Boundary terms in a cluster bound for the extended Hubbard model of polypyrrole

An infinite chain of C4H3N units is modelled by one π orbital on each of the sites A, B, C, D (carbon); E (NH). Each cell's bonds, with the far end's cell offset in brackets, are of four types:
  α: A–B, C–D, with t = 2.6
  β: B–C, with t = 2.2
  γ: D–A(1), with t = 2.2
  δ: A–E, D–E, with t = 2.1
Coordination numbers are 3 for A and D, and 2 for B, C and E.

  H = Σ_bonds [−t T_ij + V q_i q_j] + Σ_sites [(U/2) q_i² + ε q_i],

with T_ij = Σ_σ (c†_iσ c_jσ + h.c.) and q_i = n_i − Z_i. Here V = 2 and U = 8; ε = 0, Z = 1 on A, B, C and D; ε = −1, Z = 2 on E. Energies are in eV. There are n = 6/5 electrons per site, or 6 per cell, and e is the ground-state energy per site.

Take the clusters I = B0 C0 D0 A1 and II = A0 B0 C0 E0, with sites numbered 1 to 4 in that order. Sites are named by position, so B1 is site B of cell 1. Which equalities between the means of equivalent operators raise their lower bound on e most, once the weights of H's own terms are optimized?

Bounds are rounded outwards (lower ones down, upper ones up). Gaps and percentages come from the printed numbers.

Averaging a ground state over the lattice's symmetries keeps its energy and gives equivalent terms equal means. The equivalent sites are A ~ D and B ~ C. So if a cluster operator h has the same total coefficient, for each type of term, as one cell of H − μ Σ q_i, then 5e = ⟨h⟩, which is at least the lowest level λ of h over all sectors of particle number and Sᶻ. Each bound has its own best μ, and a cluster's means refer to a mixture of the lowest states of h with the right density. Cluster I has the bonds α 23, β 12, γ 34. Cluster II has the bonds α 12, β 23, δ 14. Equal weights on all their symmetric copies give
  h on I = −2.6 T_23 − 1.1 T_12 − 2.2 T_34 + (8/3)(q_3² + q_4²) + 2(q_1² + q_2²) + 2(q_2 q_3 + q_3 q_4) + q_1 q_2 − μ[(2/3)(q_3 + q_4) + 0.5(q_1 + q_2)],
  h on II = −2.6 T_12 − 1.1 T_23 − 4.2 T_14 + (8/3) q_1² + 2(q_2² + q_3²) + 4 q_4² + 2 q_1 q_2 + q_2 q_3 + 4 q_1 q_4 − q_4 − μ[q_4 + (2/3) q_1 + 0.5(q_2 + q_3)],
and, adding the two λ, e ≥ −2.4558 at μ ≈ 2.59. The largest sector has 36 states. Some of the means that should agree are (uncertified)
  q_3² in I 0.411, q_4² in I 0.295, q_1² in II 0.429;
  q_1² in I 0.200, q_2² in I 0.382, q_2² in II 0.403, q_3² in II 0.075;
  T_23 in I 1.310, T_12 in II 1.637;
  q_2 q_3 in I −0.212, q_1 q_2 in II −0.284;
  T_12 in I 1.151, T_23 in II 0.585;
  q_1 q_2 in I −0.125, q_2 q_3 in II −0.045;
  q_3 in I 0.023, q_4 in I 0.085, q_1 in II 0.008;
  q_1 in I 0.040, q_2 in I 0.032, q_2 in II 0.169, q_3 in II 0.042.
The optimized weights, at μ = 1.77, round to
  h on I = −3.09 T_23 − 0.6 T_12 − 2.2 T_34 + 3.99 q_3² + 0.84 q_4² + 0.79 q_1² + 3.49 q_2² + 1.17 q_2 q_3 + 2.06 q_1 q_2 + 2 q_3 q_4 − 1.59 q_3 − 0.75 q_4 − 0.83 q_1 − 1.56 q_2.
  h on II = −2.11 T_12 − 1.6 T_23 − 4.2 T_14 + 3.17 q_1² + 4.03 q_2² − 0.31 q_3² + 4 q_4² + 2.83 q_1 q_2 − 0.06 q_2 q_3 + 4 q_1 q_4 − 2.77 q_4 − 1.2 q_1 − 0.91 q_2 − 0.24 q_3.
With 0, 1, 2, … electrons the lowest levels are about 19.07, 7.11, −1.46, −4.01, −5.679, −5.678, −4.91, 0.73, 9.61 on I; 41.55, 19.90, 3.92, −2.76, −5.679, −5.682, −5.685, −1.08, 7.31 on II. The proved minima give e ≥ [−5.6795 − 5.6853]/5 ≥ −2.2730. A separate certificate, not shown, has less rounded coefficients, and its own minima over all particle numbers give −2.2723.

Upper bounds come from trial states. Uncorrelated sites, filled at random so as to minimize just the on-site terms, have energy 0. A Hartree–Fock state (local spins up to 0.22, hardly any net spin) gives e ≤ −1.5485. Matrix-product states of bond dimension 16, 40 and 100 give e ≤ −1.7471, −1.7557 and −1.7560. A gap is the distance from a lower bound to −1.7560, relative to the energy 1.7560 gained over the uncorrelated sites.

If operators F and G are equivalent in the lattice, a multiple of F − G may be added to h, and the best one forces ⟨F⟩ = ⟨G⟩. We write S_i for the spin at i, X_ij = Σ_σ (c†_iσ c_jσ + h.c.)(n_i,−σ − ½), Y_ij = Σ_σ (c†_iσ c_jσ + h.c.)(n_i,−σ − n_j,−σ)², S_ij = ½ c†_i σ c_j + h.c. (σ being the Pauli matrices) and R_kij = c†_k↑ c†_k↓ (c_i↓ c_j↑ + c_j↓ c_i↑) + h.c. For the five types of operator whose means disagree most, among simple ones on up to three orbitals, imposing just the most violated relation gives
  T_34 in II − T_24 in II, with mean 0.396: e ≥ −2.2345;
  Y_34 in II − Y_24 in II, with mean 0.263: e ≥ −2.2212;
  S_2·S_34 in II − S_3·S_24 in II, with mean 0.144: e ≥ −2.2510;
  X_43 in II − X_42 in II, with mean 0.135: e ≥ −2.2546;
  q_2 T_34 in II − q_3 T_24 in II, with mean 0.112: e ≥ −2.2603.
Each step below makes such trials and keeps the best, reoptimizing all coefficients. An arrow is a translation, and ~ another symmetry.
step | F | G | their sites | ⟨F⟩, ⟨G⟩ before | both after | lower bound | its rise as a share of the starting gap
1 | Y_34 in II | Y_24 in II | C0 E0 ~ B0 E0 | 0.0001, −0.263 | −0.125 | −2.2212 | 10%
2 | X_32 in I | X_12 in II | D0 C0 ~ A0 B0 | 0.042, −0.064 | 0.0003 | −2.2043 | 3.3%
3 | X_34 in I | X_43 in I | D0 A1 ~ A1 D0 | 0.099, 0.001 | 0.056 | −2.1927 | 2.2%
4 | R_123 in II | R_312 in I | A0 B0 C0 ~ D0 B0 C0 | 0.003, −0.066 | −0.036 | −2.1880 | 0.9%
5 | q_2 T_34 in II | q_3 T_24 in II | B0 C0 E0 ~ C0 B0 E0 | 0.083, 0.027 | 0.060 | −2.1853 | 0.5%
6 | S_3·S_12 in II | S_1·S_23 in I | C0 A0 B0 ~ B0 C0 D0 | 0.067, 0.036 | 0.050 | −2.1831 | 0.4%
7 | X_13 in II | X_31 in I | A0 C0 ~ D0 B0 | 0.009, −0.023 | −0.010 | −2.1811 | 0.4%
8 | Y_12 in II | Y_23 in I | A0 B0 ~ C0 D0 | 1.006, 0.979 | 0.992 | −2.1797 | 0.3%
9 | S_3·S_4 in II | S_2·S_4 in II | C0 E0 ~ B0 E0 | −0.005, −0.024 | −0.015 | −2.1768 | 0.6%

Optimizing the weights of H's terms imposes 14 relations and gives −2.2723. Whole families, with P_ij = c†_i↑ c†_i↓ c_j↓ c_j↑ + h.c., add to that:
family | more relations | lower bound | share of that gap closed
+ X_ij | 10 | −2.2089 | 12%
+ S_i·S_j | 4 | −2.2183 | 10%
+ Y_ij | 4 | −2.2200 | 10%
+ T_ij | 2 | −2.2340 | 7.4%
+ S_k·S_ij | 4 | −2.2455 | 5.2%
+ q_i q_j² | 10 | −2.2504 | 4.2%
+ q_k² S_i·S_j | 4 | −2.2551 | 3.3%
+ R_kij | 4 | −2.2555 | 3.3%
+ q_k² T_ij | 4 | −2.2557 | 3.2%
+ q_k T_ij | 4 | −2.2583 | 2.7%
+ P_ij | 4 | −2.2587 | 2.6%
+ q_i q_j | 2 | −2.2615 | 2.1%
+ q_k S_i·S_j | 4 | −2.2628 | 1.8%
+ q_i² q_j² | 4 | −2.2698 | 0.5%
+ the families on up to two orbitals together | 40 | −2.1665 | 20%
+ the families on up to three orbitals together | 65 | −2.1610 | 22%
The first eight families' largest mismatches at the optimized weights are X_43 in II −0.066 against X_42 in II −0.201; S_3·S_4 in II 0.028 against S_2·S_4 in II −0.061; Y_34 in II 0.0001 against Y_24 in II −0.263; T_34 in II −0.135 against T_24 in II −0.531; S_2·S_34 in II 0.156 against S_3·S_24 in II 0.012; q_2 q_1² in I 0.025 against q_2 q_3² in II −0.010; q_1² S_2·S_3 in II −0.060 against q_3² S_1·S_2 in I −0.098; R_324 in II −0.001 against R_234 in II −0.109.
The family q_k q_i q_j, with one relation, gains next to nothing alone and has no row. The last row took 2 s from a warm start, and the nine chosen relations reach 86% of its gain over their starting point.

The gap 0.4050 of the best bound splits among the terms of H by the difference of their uncertified means:
term | coefficient per site | mean in the bound | in the best trial state | part of the gap
q_i² on A and D | 1.6 | 0.389 | 0.337 | −0.083
q_i² on B and C | 1.6 | 0.360 | 0.323 | −0.059
q_i² on E | 0.8 | 0.265 | 0.173 | −0.074
q_i on E | −0.2 | −0.250 | −0.165 | −0.017
T_ij on α bonds | −1.04 | 1.313 | 1.469 | −0.162
q_i q_j on α bonds | 0.8 | −0.184 | −0.198 | −0.011
T_ij on β bonds | −0.44 | 1.234 | 0.872 | 0.159
q_i q_j on β bonds | 0.4 | −0.160 | −0.097 | 0.025
T_ij on γ bonds | −0.44 | 1.359 | 0.624 | 0.323
q_i q_j on γ bonds | 0.4 | −0.210 | −0.063 | 0.059
T_ij on δ bonds | −0.84 | 0.860 | 0.622 | 0.200
q_i q_j on δ bonds | 0.8 | −0.121 | −0.065 | 0.045

Result: −2.1610 ≤ e ≤ −1.7560 eV, a gap of 23%. The lower bound comes from adding the families on up to three orbitals together, by a separate certificate that is not shown. The best mean-field energy found, −1.5485, is too high by 0.2075 to 0.6125.